Moments of a positive wave function for a sextic potential on the half-line

(a) A particle on the half-line x > 0, with ψ(0) = 0, has H = −d²/dx² + V with V = x⁶/4 + x⁴/2 − x² (ħ²/2m = 1). E₀ is its lowest energy. Enclose E₀ by the method of Handy and Bessis, with no trial state.
(b) As in (a), with V = x⁶ + x⁴ − x².
(c) As in (a), with V = 4x⁶ + 2x⁴ − x².

Bounds are rounded outwards (lower ones down, upper ones up). Gaps and percentages come from the rounded numbers as printed.

(a) Writing ψ = xf(x) makes f a radial function in 3 dimensions, with ∇²f = f″ + 2f′/x and weight x².

The lowest eigenfunction f is positive, so μₙ = (x²ⁿ e^(−x⁴/8 − x²/4), f) are moments of a positive measure; set μ₀ = 1. Moving H onto the test function gives Eμₙ = (H(x²ⁿ e^(−x⁴/8 − x²/4)), f), which fixes each next moment.

Eμ₀ = 3μ₀/2 + 5μ₁/4 gives μ₁ = (4E − 6)/5. Now μ₁ ≥ 0, that is E ≥ 1.5.

Eμ₁ = −6μ₀ + 7μ₁/2 + 13μ₂/4 gives μ₂ = (16E² − 80E + 204)/65. By Cauchy–Schwarz, μ₀μ₂ − μ₁² ≥ 0, that is −16E² + 28E + 69 ≥ 0. Its real zeros are near −1.38 and 3.1285. It is negative for E ≥ 3.13, so E₀ < 3.13.

Eμ₂ = −20μ₁ + 11μ₂/2 + 21μ₃/4 gives μ₃ = (64E³ − 672E² + 6736E − 10728)/1365. By Cauchy–Schwarz, μ₁μ₃ − μ₂² ≥ 0, that is −64E⁴ + 432E³ + 4100E² − 12432E − 1161 ≥ 0. Its real zeros are near −6.80, −0.0907, 2.6812 and 11.0. It is negative on [1.5, 2.68], so E₀ > 2.68.

Eμ₃ = −42μ₂ + 15μ₃/2 + 29μ₄/4 gives μ₄ = (256E⁴ − 4608E³ + 103552E² − 527232E + 1041552)/39585. By Cauchy–Schwarz, μ₂μ₄ − μ₃² ≥ 0, that is −256E⁶ + 4032E⁵ + 43216E⁴ − 535104E³ − 426904E² + 1428372E + 8784369 ≥ 0. Its real zeros are near −11.9, 2.90185, 9.48 and 18.6. It is negative on [2.902, 3.13], so E₀ < 2.902.

So 2.680 ≤ E₀ ≤ 2.902, a gap of 7.0% of the zero-point energy (3.19). Numerically (uncertified) E₀ ≈ 2.8151. On the same scale the lower bounds 1.500 and 2.680 miss it by 41% and 4.2%, and the upper bounds 3.130 and 2.902 by 9.9% and 2.7%.

(b) The lowest eigenfunction f is positive, so μₙ = (x²ⁿ e^(−x⁴/4 − x²/4), f) are moments of a positive measure; set μ₀ = 1. Moving H onto the test function gives Eμₙ = (H(x²ⁿ e^(−x⁴/4 − x²/4)), f), which fixes each next moment.

Eμ₀ = 3μ₀/2 + 15μ₁/4 gives μ₁ = (4E − 6)/15. Now μ₁ ≥ 0, that is E ≥ 1.5.

Eμ₁ = −6μ₀ + 7μ₁/2 + 31μ₂/4 gives μ₂ = (16E² − 80E + 444)/465. By Cauchy–Schwarz, μ₀μ₂ − μ₁² ≥ 0, that is −32E² + 36E + 693 ≥ 0. Its real zeros are near −4.13 and 5.2500. It is negative for E ≥ 5.26, so E₀ < 5.26.

Eμ₂ = −20μ₁ + 11μ₂/2 + 47μ₃/4 gives μ₃ = (64E³ − 672E² + 13456E − 24648)/21855. By Cauchy–Schwarz, μ₁μ₃ − μ₂² ≥ 0, that is −128E⁴ + 784E³ + 25780E² − 69384E − 146277 ≥ 0. Its real zeros are near −12.6, −1.41, 3.9568 and 16.2. It is negative on [1.5, 3.95], so E₀ > 3.95.

So 3.95 ≤ E₀ ≤ 5.26, a gap of 29% of the zero-point energy (4.56). Numerically (uncertified) E₀ ≈ 4.375. On the same scale the lower bounds 1.50 and 3.95 miss it by 63% and 9.3%, and the upper by 19%.

(c) The lowest eigenfunction f is positive, so μₙ = (x²ⁿ e^(−x⁴/2 − x²/4), f) are moments of a positive measure; set μ₀ = 1. Moving H onto the test function gives Eμₙ = (H(x²ⁿ e^(−x⁴/2 − x²/4)), f), which fixes each next moment.

Eμ₀ = 3μ₀/2 + 35μ₁/4 gives μ₁ = (4E − 6)/35. Now μ₁ ≥ 0, that is E ≥ 1.5.

Eμ₁ = −6μ₀ + 7μ₁/2 + 67μ₂/4 gives μ₂ = (16E² − 80E + 924)/2345. By Cauchy–Schwarz, μ₀μ₂ − μ₁² ≥ 0, that is −64E² + 52E + 3741 ≥ 0. Its real zeros are near −7.25 and 8.062. It is negative for E ≥ 8.1, so E₀ < 8.1.

Eμ₂ = −20μ₁ + 11μ₂/2 + 99μ₃/4 gives μ₃ = (64E³ − 672E² + 26896E − 52488)/232155. By Cauchy–Schwarz, μ₁μ₃ − μ₂² ≥ 0, that is −256E⁴ + 1488E³ + 122420E² − 320088E − 1981989 ≥ 0. Its real zeros are near −20.1, −2.98, 5.5261 and 23.4. It is negative on [1.5, 5.52], so E₀ > 5.52.

So 5.52 ≤ E₀ ≤ 8.10, a gap of 40% of the zero-point energy (6.47). Numerically (uncertified) E₀ ≈ 6.379. On the same scale the lower bounds 1.50 and 5.52 miss it by 75% and 13%, and the upper by 27%.